A one-dimensional mixture of one Bose gas and two Fermi gases with contact repulsion

Spinless particles fill an infinite line, with ħ = 1, total density 1 and pair potentials λc δ(x − x′). We bound the ground-state energy per particle, E, at λ = 0.02, 0.1, 1 and 10.

Species | Density | Mass | c with A | c with B | c with C
A (boson) | 0.3 | 1 | 4 | 5 | 3
B (fermion) | 0.6 | 1 | 5 | – | 2
C (fermion) | 0.1 | 1 | 3 | 2 | –

Bounds on E and e(γ) are rounded outwards (lower ones down, upper ones up). Gaps come from the printed numbers.

A Lieb–Liniger gas of density n, inverse mass μ and coupling g has the energy density μn³e(γ)/2, with γ = g/(μn). Here e rises from γ at weak coupling to π²/3, and is enclosed from its integral equation, at the unrounded γ. The lowest state of any symmetry is bosonic, so this is a lower bound for any set of species that share μ and g. Split H into such pieces, where the μ's of those that hold a species add to at most its 1/mass, and the g's of those that hold a pair to at most its λc. The pieces' energies add to a lower bound. Like fermions never meet, so their coupling counts as ∞.

λ | Piece | n | μ | g | γ | e(γ) ≥ | Energy
0.02 | ABC | 1 | 0.011 | 0.04 | 3.64 | 1.5063 | 0.00828
0.02 | AB | 0.9 | 0.0084 | 0.04 | 5.29 | 1.8155 | 0.00556
0.02 | B | 0.6 | 0.9806 | ∞ | ∞ | 3.2898 | 0.34841
0.02 | C | 0.1 | 0.989 | ∞ | ∞ | 3.2898 | 0.00163
So E ≥ 0.3638. Unused coupling: AB 0.02, AC 0.02.
0.1 | ABC | 1 | 0.053 | 0.2 | 3.77 | 1.536 | 0.0407
0.1 | AB | 0.9 | 0.042 | 0.2 | 5.29 | 1.815 | 0.0278
0.1 | B | 0.6 | 0.905 | ∞ | ∞ | 3.289 | 0.3215
0.1 | C | 0.1 | 0.947 | ∞ | ∞ | 3.289 | 0.0016
So E ≥ 0.391. Unused coupling: AB 0.1, AC 0.1.
1 | ABC | 1 | 0.53 | 2 | 3.77 | 1.536 | 0.407
1 | AB | 0.9 | 0.42 | 2 | 5.29 | 1.815 | 0.278
1 | B | 0.6 | 0.05 | ∞ | ∞ | 3.289 | 0.018
1 | C | 0.1 | 0.47 | ∞ | ∞ | 3.289 | 0.001
So E ≥ 0.70. Unused coupling: AB 1, AC 1.
10 | ABC | 1 | 0.9 | 20 | 22.2 | 2.773 | 1.2479
10 | AB | 0.9 | 0.1 | 20 | 222 | 3.231 | 0.1178
10 | C | 0.1 | 0.1 | ∞ | ∞ | 3.289 | 0.0002
So E ≥ 1.365. Unused coupling: AB 10, AC 10.

From above, a group of species shares one Lieb–Liniger wavefunction, with μ averaged over its particles and g over its pairs. Groups that overlap are independent, and add the mean field λc n n′ for each two of their species. Separate domains divide the line; n is then the density inside one, and its energy is weighted by its share.

λ | Group | Domain (share) | n | μ | g | γ | e(γ) ≤ | Energy
0.02 | A | 1 (1) | 0.3 | 1 | 0.08 | 0.267 | 0.2129 | 0.00287
0.02 | B | 1 (1) | 0.6 | 1 | ∞ | ∞ | 3.290 | 0.35532
0.02 | C | 1 (1) | 0.1 | 1 | ∞ | ∞ | 3.290 | 0.00165
Mean field adds 0.02220, so E ≤ 0.3821.
0.1 | A | 1 (1) | 0.3 | 1 | 0.4 | 1.33 | 0.7925 | 0.0107
0.1 | B | 1 (1) | 0.6 | 1 | ∞ | ∞ | 3.290 | 0.3553
0.1 | C | 1 (1) | 0.1 | 1 | ∞ | ∞ | 3.290 | 0.0016
Mean field adds 0.1110, so E ≤ 0.479.
1 | A | 1 (0.25) | 1.2 | 1 | 4 | 3.33 | 1.436 | 0.310
1 | B | 2 (0.75) | 0.8 | 1 | ∞ | ∞ | 3.290 | 0.632
1 | C | 2 (0.75) | 2/15 | 1 | ∞ | ∞ | 3.290 | 0.003
Mean field adds 0.160, so E ≤ 1.11.
10 | A | 1 (0.29) | 30/29 | 1 | 40 | 38.7 | 2.976 | 0.4777
10 | BC | 2 (0.71) | 70/71 | 1 | ∞ | ∞ | 3.290 | 1.1193
So E ≤ 1.597.

Method | λ = 0.02 | λ = 0.1 | λ = 1 | λ = 10
E ≥, pieces of one species (0.02 s per λ) | 0.3598 | 0.367 | 0.39 | 0.400
E ≥, pieces of up to two species (0.06 s) | 0.3624 | 0.384 | 0.63 | 1.099
E ≥, pieces of up to three species (0.06 s) | 0.3638 | 0.391 | 0.70 | 1.365
E ≤, all independent | 0.3821 | 0.479 | 1.51 | 11.501
E ≤, one group | 1.6450 | 1.645 | 1.65 | 1.645
E ≤, all apart | 0.6941 | 0.851 | 1.30 | 1.597
E ≤, best grouping | 0.3821 | 0.479 | 1.11 | 1.597
best gap/upper bound | 4.8% | 18% | 37% | 15%